Two electrons in an elliptic quantum dot in a magnetic field

Two electrons in a trap with frequencies 1 and 2, and a magnetic field of cyclotron frequency 1, have the relative Hamiltonian H = p² + ¼[1.25x² + 4.25y²] − 0.5L + λ/r on ℝ², in oscillator units, with λ = 2 and L the angular momentum. E₁ ≤ E₂ ≤ … are its triplet levels that are odd under inversion.

Bounds, including ρ, are rounded outwards (lower ones down, upper ones up), and the starting bound on E₅ is lowered by a further 0.001. Gaps come from the printed numbers.

At λ = 0 the modes have frequencies ½[√(3² + 1²) ∓ √(1² + 1²)], so the levels 0.874032(i + ½) + 2.288246(j + ½), with i + j odd, begin with 2.4552 at (1, 0), 3.8694 at (0, 1), 4.2032 at (3, 0), 5.6174 at (2, 1) and 5.9513 at (5, 0). The tangent 2/r ≥ 3/2.05 − r²/2.05³ takes 0.4643 off each squared trap frequency, leaving modes 0.6372 and 2.1600. So E₁ ≥ 3.499 from 1.4634 + 1.5 × 0.6372 + 0.5 × 2.1600 and E₂ ≥ 4.773 from 1.4634 + 3.5 × 0.6372 + 0.5 × 2.1600.

Trial functions are rᵏ exp(ilθ) exp(−0.375r²), with θ the angle from the x axis and |l| ≤ k ≤ D. H sends rᵏ to (l² − k²)rᵏ⁻² + λrᵏ⁻¹ + (1.5k + 1.5 − 0.5l)rᵏ + (0.5 − 0.75 cos²θ)rᵏ⁺², and between l = −1, 1 and 3, cos²θ has diagonal 1/2, 1/2, 1/2 and couplings 1/4 and 1/4.

Levels rise with λ, and if Eₙ₊₁ ≥ ρ, a state with mean η < ρ and variance σ² proves Eₙ ≥ η − σ²/(ρ − η). So start from E₅ ≥ 5.95, and raise λ while the Ritz value of E₄ (D = 28) stays under that.
λ | Ritz values just below η | η − σ²/(ρ − η) | from here on
0.5 | 2.80, 4.26, 4.46 | 5.8915 − (9.5×10⁻¹⁴)/(5.95 − 5.8915) | E₄ ≥ 5.891

At λ = 2, take ρ = 5.891. On the lowest three Ritz vectors, each negative eigenvalue μ of H − ρ against (H − ρ)² gives one of Lehmann's lower bounds ρ + 1/μ, from E₃ down. E₁'s gap is relative to its Coulomb shift 1.28.
D | functions | E₃ | E₂ | E₁ | σ² for E₁ | gap | time
4 | 12 | [5.23, 5.75] | [3.79, 5.38] | [−1.69, 3.79] | 0.15 | 428% | 9 ms
6 | 24 | [5.350, 5.403] | [4.58, 5.30] | [3.717, 3.744] | 0.029 | 2.1% | 10 ms
8 | 40 | [5.364, 5.381] | [5.04, 5.22] | [3.7359, 3.7383] | 0.0043 | 0.19% | 20 ms
12 | 84 | [5.37626, 5.37725] | [5.1934, 5.1984] | [3.737597, 3.737622] | 5.1×10⁻⁵ | 0.0020% | 40 ms
16 | 144 | [5.377177, 5.377194] | [5.197918, 5.197988] | [3.73761653, 3.73761672] | 3.8×10⁻⁷ | 1.5×10⁻⁵% | 80 ms
24 | 312 | [5.377192979, 5.377192981] | [5.197984014, 5.197984020] | [3.737616691, 3.737616692] | 1.2×10⁻¹¹ | 7.8×10⁻⁸% | 0.22 s
For E₁ alone, ρ = 4.773 would have served too. E₁'s trial state has weights 0.0001, 0.0048, 0.1452, 0.7132, 0.1227, 0.0128, 0.0011 in l = −5, −3, −1, 1, 3, 5, 7, and under 0.0001 in each other l.